Three-photon Rabi model with a Kerr term: can a converged truncation be trusted?

A doublet (σz = ±1, σ₊ = σ₋† = |↑⟩⟨↓|) couples to an untruncated oscillator a. In units of a's quantum,
H = a†a + σz + 0.008a†²a² + 0.08(a³ + a†³)(σ₊ + σ₋).
Among the states that H connects to |0,↓⟩ (no quanta), the lowest level seems to settle when a few are kept. Is that plateau the sector's ground energy?

Bounds are rounded outwards (lower ones down, upper ones up). Gaps and percentages come from the printed numbers, and the percentage for the plateau is rounded up.

a³σ₊ annihilates |0,↓⟩, and a†³σ₊ and a†³σ₋ alternately generate |0,↓⟩, |3,↑⟩, |6,↓⟩, |9,↑⟩, |12,↓⟩, …. In this chain d(n) = ⟨n|H|n⟩ and β(n) = ⟨n−1|H|n⟩², counting sites from 0.
|6j,↓⟩: d(2j) = 6j − 1 + 0.008(6j)(6j−1) = 0.288j² + 5.952j − 1, β(2j) = 0.0064(6j)(6j−1)(6j−2).
|6j+3,↑⟩: d(2j+1) = (6j+3) + 1 + 0.008(6j+3)(6j+2) = 0.288j² + 6.24j + 4.048, β(2j+1) = 0.0064(6j+3)(6j+2)(6j+1).
Thus d = −1, 4.048, 5.24, 10.576, 12.056, 17.68, 19.448, 25.36, … and β = 0, 0.0384, 0.768, 3.2256, 8.448, 17.472, 31.3344, 51.072, ….

Cut after sites 1, 2, 3, 4, 6 and 8, the chain gives the upper bounds −1.00759554, −1.00778452, −1.00779357, −1.00779413, −1.00779418 and −1.00779418.

Further along, a flat wave of alternating sign has about this energy:
n | (d(n) + d(n+1))/2 | β(n+1) | β(n+2) | mean d minus both √β
2 | 7.908 | 3.2256 | 8.448 | 3.21
4 | 14.868 | 17.472 | 31.3344 | 5.09
10 | 39.204 | 209.5104 | 274.176 | 8.17
20 | 91.284 | 1524.9024 | 1757.184 | 10.3
40 | 238.644 | 11620.6464 | 12499.2 | 19.0
100 | 1026.324 | 176277.1584 | 181582.848 | 180
200 | 3491.124 | 1396266.2784 | 1417244.928 | 1119
400 | 12740.724 | 11114580.5184 | 11198009.088 | 6061

For any weight q > 0, a link can lower the energy by at most qψ(n)² + (β/q)ψ(n−1)², by a completed square. So H ≥ diag R, with R(n) = d(n) − q(n) − β(n+1)/q(n+1) and q(0) = 0. The weights q(2j) = 0.008(6j)(6j−1) and q(2j+1) = 0.008(6j+3)(6j+2) give
R(2j) = 0.288j² + 5.952j − 1 − 0.008(6j)(6j−1) − 0.8(6j+1) = 1.2j − 1.8,
R(2j+1) = 0.288j² + 6.24j + 4.048 − 0.008(6j+3)(6j+2) − 0.8(6j+4) = 1.2j + 0.8.
So the lowest energy is E ≥ R(0) = −1.8.

Now keep up to 7 sites exact. Beyond site 6, R(n) ≥ R(8) = 3 ≥ x = −1.00781, so there the pivots of H − x, eliminated inwards by p(n) = d(n) − x − β(n+1)/p(n+1), are at least q(n). From q(7) = 3.36, rounding down:
p(6): 20.45581 − 51.072/3.36 → 5.25581
p(5): 18.68781 − 31.3344/5.25581 → 12.72595
p(4): 13.06381 − 17.472/12.72595 → 11.69086
p(3): 11.58381 − 8.448/11.69086 → 10.86119
p(2): 6.24781 − 3.2256/10.86119 → 5.95082
p(1): 5.05581 − 0.768/5.95082 → 4.92675
p(0): 0.00781 − 0.0384/4.92675 → 0.00001
All are positive, so E ≥ −1.00781. Each row below is a separate certificate, whose pivots keep more digits than the worked ones. With S = d(0) − E ≈ 0.00779:
last site kept | lower (pivots) | upper (chain cut there) | gap/S | time
1 | −1.021 | −1.007 | 1.8 | 6 ms
2 | −1.0100 | −1.0077 | 0.30 | 5 ms
3 | −1.007818 | −1.007793 | 0.0032 | 6 ms
4 | −1.0077973 | −1.0077941 | 4.1e-4 | 6 ms
5 | −1.00779432 | −1.00779418 | 1.8e-5 | 6 ms
6 | −1.007794207 | −1.007794186 | 2.7e-6 | 5 ms

So the plateau is the lowest level, to within 0.0004% of S. The last trial state peaks on site 0, |0,↓⟩, with ⟨a†a⟩ ≈ 0.00495 and ⟨σz⟩ ≈ −0.997 (uncertified). The first bound is short by 10170% of S.